Free energy of the Ising model with three-spin terms on the bilayer trellis lattice

The infinite bilayer trellis lattice has sites A, B, C and D in each cell (x,y). The bonds are A–A(1,0), A–B, A–C, A–C(−1,0), A–C(0,−1), B–B(1,0), B–D, B–D(−1,0), B–D(0,−1), C–C(1,0), C–D, D–D(1,0) and their translates, where a bare letter means cell 0. Each site has a spin + or −, and δᵢⱼ is 1 for equal spins and 0 otherwise. Likewise uᵢ = 1 marks a + spin, and tᵢⱼₖ = 1 three spins whose product is +. The Boltzmann weight has a factor (4/5)^δᵢⱼ for each bond and (4/3)^(tᵢⱼₖ) for each triangle of bonds. Z sums these weights on a box of N sites with free boundaries. Bound p = lim (ln Z)/N, which is −βf per site.

Bounds are rounded outwards (lower ones down, upper ones up), and the gaps between them come from the printed numbers.

The best product state found is uniform. By Gibbs–Bogoliubov, p is at least any state's entropy plus its mean log weight, here ln 2 + (3/2) ln(4/5) + (1/2) ln(4/3), so p ≥ 0.5022.

Order the sites by y, then x, then letter, and write the weight as a product of one factor W per site, which depends on that site and on a few earlier ones, its shield. Summing over the last site turns its W into a number R(shield), and so on backwards, so each site multiplies Z by between min R and max R. Moving a positive factor from some sites in one W to their translates in another leaves p unchanged, and can make R more even. Each site is numbered 0, and its shield 1, 2, … is the first k of its list, but always includes those before the semicolon, with which it interacts.
A: C(−1,0), A(−1,0), C(0,−1); D(−1,0), C(1,−1), B(−1,0), D(0,−1), D(1,−1), C(2,−1)
B: A, D(−1,0), B(−1,0), D(0,−1); D(1,−1), D(2,−1), C(−1,0), C(1,−1), C(2,−1)
C: A, C(−1,0); B, C(1,−1), D(−1,0), C(2,−1), D(1,−1), D(2,−1), C(3,−1)
D: C, B, D(−1,0); D(1,−1), D(2,−1), A, C(1,−1), C(2,−1), D(3,−1)

With nothing moved, only the sites that interact with site 0 matter.
A: W = (4/5)^(δ₀₁ + δ₀₂ + δ₀₃) · (4/3)^(t₀₁₂), so R(+++) = 256/375 + 1 = 631/375, R(++−) = R(+−−) = R(−+−) = 64/75 + 4/5 = 124/75, R(+−+) = R(−++) = R(−−+) = 16/25 + 16/15 = 128/75, R(−−−) = 4/3 + 64/125 = 692/375.
B: W = (4/5)^(δ₀₁ + δ₀₂ + δ₀₃ + δ₀₄) · (4/3)^(t₀₂₃), so R(++++) = 0.546 + 1 = 1.546, R(+++−) = R(−+++) = R(−+−−) = R(−−+−) = 0.683 + 0.800 = 1.483, R(++−+) = R(+−++) = R(+−−−) = R(−−−+) = 0.512 + 1.067 = 1.579, R(−−−−) = 1.333 + 0.410 = 1.743, and otherwise R = 1.493.
C: W = (4/5)^(δ₀₁ + δ₀₂) · (4/3)^(t₀₁₂), so R(++) = 64/75 + 1 = 139/75, R(+−) = R(−+) = 4/5 + 16/15 = 28/15, R(−−) = 4/3 + 16/25 = 148/75.
D: W = (4/5)^(δ₀₁ + δ₀₂ + δ₀₃) · (4/3)^(t₀₂₃), so R(+++) = 256/375 + 1 = 631/375, R(++−) = R(+−+) = R(+−−) = 16/25 + 16/15 = 128/75, R(−++) = R(−+−) = R(−−+) = 64/75 + 4/5 = 124/75, R(−−−) = 4/3 + 64/125 = 692/375.
Hence, rounding outwards, 124/75 × 1.482 × 139/75 × 124/75 ≤ e^(4p) ≤ 692/375 × 1.743 × 148/75 × 692/375, and 0.503 ≤ p ≤ 0.616.

At k = 2, move factors from 2 of A to 0 of A; 1 of A to 0 of C; 3 of B to 0 of B; 2 of B to 0 of D; 4 of B to 0 of D; 2 of C to 0 of C and 3 of D to 0 of D.
A: W = (4/5)^(δ₀₁ + δ₀₂ + δ₀₃) · (4/3)^(t₀₁₂) · (32/33)^(u₀ − u₂) · (18/17)^u₁, so R(+++) = 0.723 + 1.092 = 1.815, R(++−) = 1.777, R(+−+) = 1.787, R(+−−) = 1.725, R(−++) = 1.740, R(−+−) = 1.680, R(−−+) = 1.034 + 0.640 = 1.674, R(−−−) = 1.805.
B: W = (4/5)^(δ₀₁ + δ₀₂ + δ₀₃ + δ₀₄) · (4/3)^(t₀₂₃) · (25/26)^(u₀ − u₂ − u₃) · (30/29)^u₄, so R(++++) = 0.58756 + 1.11890 ≈ 1.706, R(+++−) = 1.575, R(++−+) = R(+−++) = 1.677, R(++−−) = R(+−+−) = 1.527, R(+−−+) = 1.511, R(+−−−) = 1.538, R(−+++) = 1.630, R(−++−) = 1.580, R(−+−+) = R(−−++) = 1.580, R(−+−−) = R(−−+−) = 0.800 + 0.710 = 1.510, R(−−−+) = 1.591, R(−−−−) = 1.692.
C: W = (4/5)^(δ₀₁ + δ₀₂) · (4/3)^(t₀₁₂) · (17/18)^u₀ · (27/28)^(u₀ − u₂), so R(++) = 544/675 + 28/27 = 1244/675, R(+−) = 51/70 + 16/15 = 377/210, R(−+) = 34/45 + 448/405 = 754/405, R(−−) = 17/14 + 16/25 = 649/350.
D: W = (4/5)^(δ₀₁ + δ₀₂ + δ₀₃) · (4/3)^(t₀₂₃) · (25/26)^u₀ · (29/30)^u₀ · (23/24)^(u₀ − u₃), so R(+++) = 1.678, R(++−) = 1.637, R(+−+) = 0.595 + 1.113 = 1.708, R(+−−) = 1.590, R(−++) = 1.628, R(−+−) = 0.713 + 0.853 = 1.566, R(−−+) = 1.634, R(−−−) = 1.700.
Hence, rounding outwards, 1.674 × 1.509 × 377/210 × 1.565 ≤ e^(4p) ≤ 1.815 × 1.707 × 754/405 × 1.708, and 0.489 ≤ p ≤ 0.572.

Next, arbitrary moved factors are optimized for each side separately, the lower one by a local search. The upper bound is then the Markov entropy decomposition, which replaces the entropy per site by that of a site given its shield. Gaps are relative to Δ = p − 0.5023, the gain over uniformly random states, which is 0.0283 at the midpoint of the best bounds.
k | shield states | p ≥ | p ≤ | gap/Δ | time
2 | 36 | 0.515 | 0.548 | 117% | 0.06 s
3 | 40 | 0.515 | 0.548 | 117% | 0.06 s
4 | 64 | 0.516 | 0.546 | 106% | 0.07 s
5 | 128 | 0.523 | 0.538 | 53% | 0.08 s
6 | 256 | 0.5262 | 0.5351 | 31% | 0.1 s
7 | 512 | 0.5293 | 0.5318 | 8.8% | 0.2 s
8 | 1,024 | 0.53017 | 0.53100 | 2.9% | 0.6 s
9 | 2,048 | 0.53041 | 0.53075 | 1.2% | 4 s

At k = 7, the upper bound is 0.616 with nothing moved, 0.5653 with one-site factors, 0.5438 with pairs, 0.5326 with triples and 0.5318 with four-site factors, as with all factors.

The local distribution that attains the k = 9 upper bound has, uncertified, ⟨δᵢⱼ⟩ = 0.447 and ⟨tᵢⱼₖ⟩ = 0.575, against 0.500 and 0.500 in the product state. With the weight (4/3)^(tᵢⱼₖ) changed to w^(tᵢⱼₖ), w = 80/63 gives p ≤ 0.50303 and w = 7/5 gives p ≤ 0.55910. As p is convex in ln w, with slope ⟨tᵢⱼₖ⟩, chords to p ≥ 0.53041 prove 0.561 ≤ ⟨tᵢⱼₖ⟩ ≤ 0.589, averaged over triangles.